Six quantum particles joined as a network of 9 bonds: bounds from springs

Six distinguishable particles of mass 1 move in the two-dimensional continuum at zero total momentum. They are bonded along 12, 13, 14, 15, 16, 23, 34, 36, 45, and H = Σpᵢ²/2mᵢ + Σ_bonds v(r), with ħ = 1. Bound the ground-state energy E for v = √r and v = r⁴.

Bounds are rounded outwards (lower ones down, upper ones up), and the constants in their formulas in the safe direction; error margins can move even an exact value by one in its last digit. Percentages come from the printed numbers.

If the kinetic energy is at least Σap², with each p conjugate to its bond, then E is at least the sum of the lowest levels e(a) of ap² + v. The naive split divides each particle's 1/2m equally among its bonds. Any springs kr²/2 on the bonds give a split that wastes nothing: if their ground state has ⟨r²⟩ = D on a bond, then a = kD²/2 and p = Σₗ⟨rₗ·r⟩pₗ/⟨r²⟩ (optimized Hall–Post). In the tables D, a and e are rounded down in turn, and sums count each bond of a row. For k = 1 the normal modes' z = ω² solve (z − 2)(z − 6)(z³ − 10z² + 30z − 26) = 0, and are 1.52, 2, 3.31, 5.17, 6, so Σω = ΣD ≈ 9.19.
bonds | naive a | D | a
12, 16 | 1/10 + 1/4 = 7/20 | 1.04717 | 0.54828
13 | 1/10 + 1/8 = 9/40 | 0.86793 | 0.37665
14 | 1/10 + 1/6 = 4/15 | 0.93844 | 0.44033
15 | 1/10 + 1/4 = 7/20 | 1.05665 | 0.55825
23, 36 | 1/4 + 1/8 = 3/8 | 1.06521 | 0.56733
34 | 1/8 + 1/6 = 7/24 | 1.00418 | 0.50418
45 | 1/6 + 1/4 = 5/12 | 1.09753 | 0.60228

For v = √r, scaling gives e(a) ≥ 1.51575 a^(1/5). The best springs obey k ∝ 1/D^(3/4), solved by iteration (0.04 s) and rounded.
bond | naive e | e at k = 1 | tuned k | D | a | e
12 (×2) | 1.228 | 1.34408 | 0.85 | 1.12843 | 0.54117 | 1.34058
13 | 1.124 | 1.24685 | 1 | 0.90702 | 0.41134 | 1.26901
14 | 1.163 | 1.28642 | 0.94 | 0.98855 | 0.45929 | 1.29731
15 | 1.228 | 1.34894 | 0.84 | 1.14739 | 0.55293 | 1.34636
23 (×2) | 1.245 | 1.35330 | 0.84 | 1.15022 | 0.55566 | 1.34768
34 | 1.184 | 1.32173 | 0.89 | 1.06060 | 0.50056 | 1.31983
45 | 1.272 | 1.36957 | 0.81 | 1.20041 | 0.58359 | 1.36097
Summing over bonds gives E ≥ 10.917 (naive), 11.96827 (k = 1) and 11.97000 (tuned k). Parabolas α + 0.37 kr²/2 that touch v lie above it, so envelope theory gives Σα + Σω ≤ 7.815 + 8.568 × √0.37, and E ≤ 13.027. A Gaussian with variances sD has ⟨H⟩ ≤ 2.1418/s + 9.9190 s^(1/4), so E ≤ 12.041 at s = 0.889. Write it as exp(−ρ²/4s). Any function of this hyperradius ρ sees at most −0.85672∇² + 5.6851 √ρ in 10 dimensions, the operator that reproduces those terms, so E ≤ 12.022. A sum of 50 Gaussians reaches 11.999 (14 s).
Thus 11.97000 ≤ E ≤ 11.999. Relative to the best upper bound, the three splits fall short by 9.0%, 0.26% and 0.24%, and the envelope misses by 8.6%. Tuning the springs closes 6% of the gap left at k = 1.

For v = r⁴, scaling gives e(a) ≥ 2.34482 a^(2/3). The best springs obey k ∝ D, solved by iteration (0.05 s) and rounded.
bond | naive e | e at k = 1 | tuned k | D | a | e
12 (×2) | 1.164 | 1.5707 | 0.96 | 1.07374 | 0.55340 | 1.5805
13 | 0.867 | 1.2229 | 0.82 | 0.91327 | 0.34196 | 1.1466
14 | 0.971 | 1.3571 | 0.88 | 0.97991 | 0.42249 | 1.3202
15 | 1.164 | 1.5897 | 0.97 | 1.07761 | 0.56320 | 1.5991
23 (×2) | 1.219 | 1.6069 | 0.98 | 1.08759 | 0.57959 | 1.6300
34 | 1.031 | 1.4853 | 0.94 | 1.04281 | 0.51110 | 1.4989
45 | 1.308 | 1.6722 | 1 | 1.11125 | 0.61743 | 1.7002
Summing over bonds gives E ≥ 10.107 (naive), 13.6824 (k = 1) and 13.6860 (tuned k). Parabolas α + 2.71 kr²/2 that touch v lie below it, so envelope theory gives Σα + Σω ≥ −3.689 + 8.941 × √2.71, and E ≥ 11.029. A Gaussian with variances sD has ⟨H⟩ ≤ 2.2354/s + 79.596 s², so E ≤ 13.899 at s = 0.241. Functions of its hyperradius see at most −0.89416∇² + 0.66331 ρ⁴ in 10 dimensions, so E ≤ 13.824. A sum of 50 Gaussians reaches 13.757 (2.2 s).
Thus 13.6860 ≤ E ≤ 13.757. Relative to the best upper bound, the three splits fall short by 27%, 0.54% and 0.52%, and the envelope misses by 20%. Tuning the springs closes 5% of the gap left at k = 1.